The transverse-field Ising model on a gyroelongated pentagonal pyramid, at Γ = 1

With Pauli matrices on 11 sites, H = C − Γ Σ Xᵢ and C = Σ J ZᵢZⱼ over 25 bonds:
J = 2 on 1–2, 1–5, 2–3, 3–4, 4–5
J = 1 on 1–11, 2–11, 3–11, 4–11, 5–11, 6–7, 6–10, 7–8, 8–9, 9–10
J = −1 on 1–6, 1–7, 2–7, 2–8, 3–8, 3–9, 4–9, 4–10, 5–6, 5–10
Bound the lowest energy E₀.

Bounds are rounded outwards (lower ones down, upper ones up), and the values g(b) are rounded down before they are summed. Errors come from the printed bounds.

C is least, −12, in 50 configurations, such as {1,3,4,6,7,9} down, which frustrates 2–7, 2–11, 3–4, 3–8, 4–10, 5–6, 5–11, 6–7. So −12 − 11×1 = −23 ≤ E₀ ≤ −12. Give each site half of its bonds' energy, of size at most ½Σ|J|. Xᵢ anticommutes with that, so E₀ ≥ −5×√(1² + 2²) − √(1² + 2.5²) − 5×√(1² + 3.5²) ≥ −32.074. That ignores frustration. Sharing out only 0.15C, and bounding the rest by C's minimum, E₀ ≥ −0.85×12 − 5×√(1² + 0.3²) − √(1² + 0.375²) − 5×√(1² + 0.525²) ≥ −22.136.

No off-diagonal element is positive, so E₀ ≥ min Hψ/ψ over configurations, for any ψ > 0 (Barta). Take ψ = r^(C/2) with r = 0.771. If flipping site i raises C by 2bᵢ, then Hψ/ψ = Σ g(bᵢ) with g(b) = −b/2 − 0.771ᵇ, which is at least −3.662 at b = 7, −2.773 at 5, −2.354 at 4, −1.959 at 3, −1.595 at 2, −1.271 at 1, −1 at 0, −0.798 at −1, −0.683 at −2, −0.682 at −3, −0.83 at −4, −1.171 at −5, −2.675 at −7. The worst configuration at 7 of the 19 values of C:
C | configurations | down spins of the worst | Hψ/ψ
−12 | 50 | {1,3,4,6,7,9} | g(7) + g(4) + 2g(3) + 2g(2) + 3g(1) + 2g(0) ≥ −18.937
−10 | 50 | {1,3,6,7,9} | g(7) + g(5) + g(4) + g(3) + 2g(2) + 2g(0) + 3g(−1) ≥ −18.332
−8 | 150 | {1,3,5,6} | 2g(5) + g(4) + g(3) + 3g(1) + 2g(0) + 2g(−2) ≥ −17.038
0 | 222 | {1,6,7,9} | g(7) + 2g(4) + 3g(0) + 2g(−1) + g(−3) + 2g(−5) ≥ −15.99
6 | 100 | {3,4,6,7,8,9} | g(3) + 2g(2) + g(1) + 2g(−1) + 2g(−2) + g(−3) + g(−4) + g(−7) ≥ −13.569
12 | 40 | {4,6,7,8,9} | g(5) + g(2) + g(0) + g(−1) + g(−2) + 2g(−3) + 2g(−4) + 2g(−7) ≥ −15.223
30 | 2 | {6…10} | 5g(−4) + g(−5) + 5g(−7) ≥ −18.696
The other 12 values of C give at least −16.918, so Barta's bound is E₀ ≥ −18.937.

The eigenvector certifies −17.18983 ≤ E₀ ≤ −17.18982. It has mean X ≈ 0.67, and weight ≈ 0.49 on the 50 minima of C. Optimized Barta and Rayleigh bounds, with sizes counted after symmetry, and errors from that upper end relative to the 5.18982 that it gains below −12:
  log ψ ∝ C (1 parameter): −18.926 (33%) and −16.866 (6.2%)
  a weight per bond (4 parameters): −18.428 (24%) and −16.904 (5.5%)
  + ZᵢZⱼ at distance 2 (8 parameters): −17.874 (13%) and −17.132 (1.1%)
  + all ZᵢZⱼ (9 parameters): −17.726 (10%) and −17.156 (0.65%)
  + any function of each bᵢ (19 parameters, 0.1 s): −17.331 (2.7%) and −17.178 (0.23%)
Minimizing ⟨H⟩ subject only to ⟨O†O⟩ ≥ 0 needs no enumeration. It gives −18.740 (30%; 30 moments) with O spanned by 1 and single Paulis, −18.394 (23%; 80 moments) with bond ZZ too and −17.442 (4.9%; 596 moments, 1 s) with all bond strings.

The two simple lower bounds at other fields, each retuned, with wC shared out among the sites and the rest bounded by C's minimum:
Γ | w | anticommutation ≥ | r | Barta ≥ | E₀ ≤
0.25 | 0.05 | −14.56 | 0.63 | −13.35 | −12.74
3 | 0.45 | −42.41 | 0.8795 | −37.66 | −35.69
10 | 1 | −114.28 | 0.9549 | −111.86 | −110.92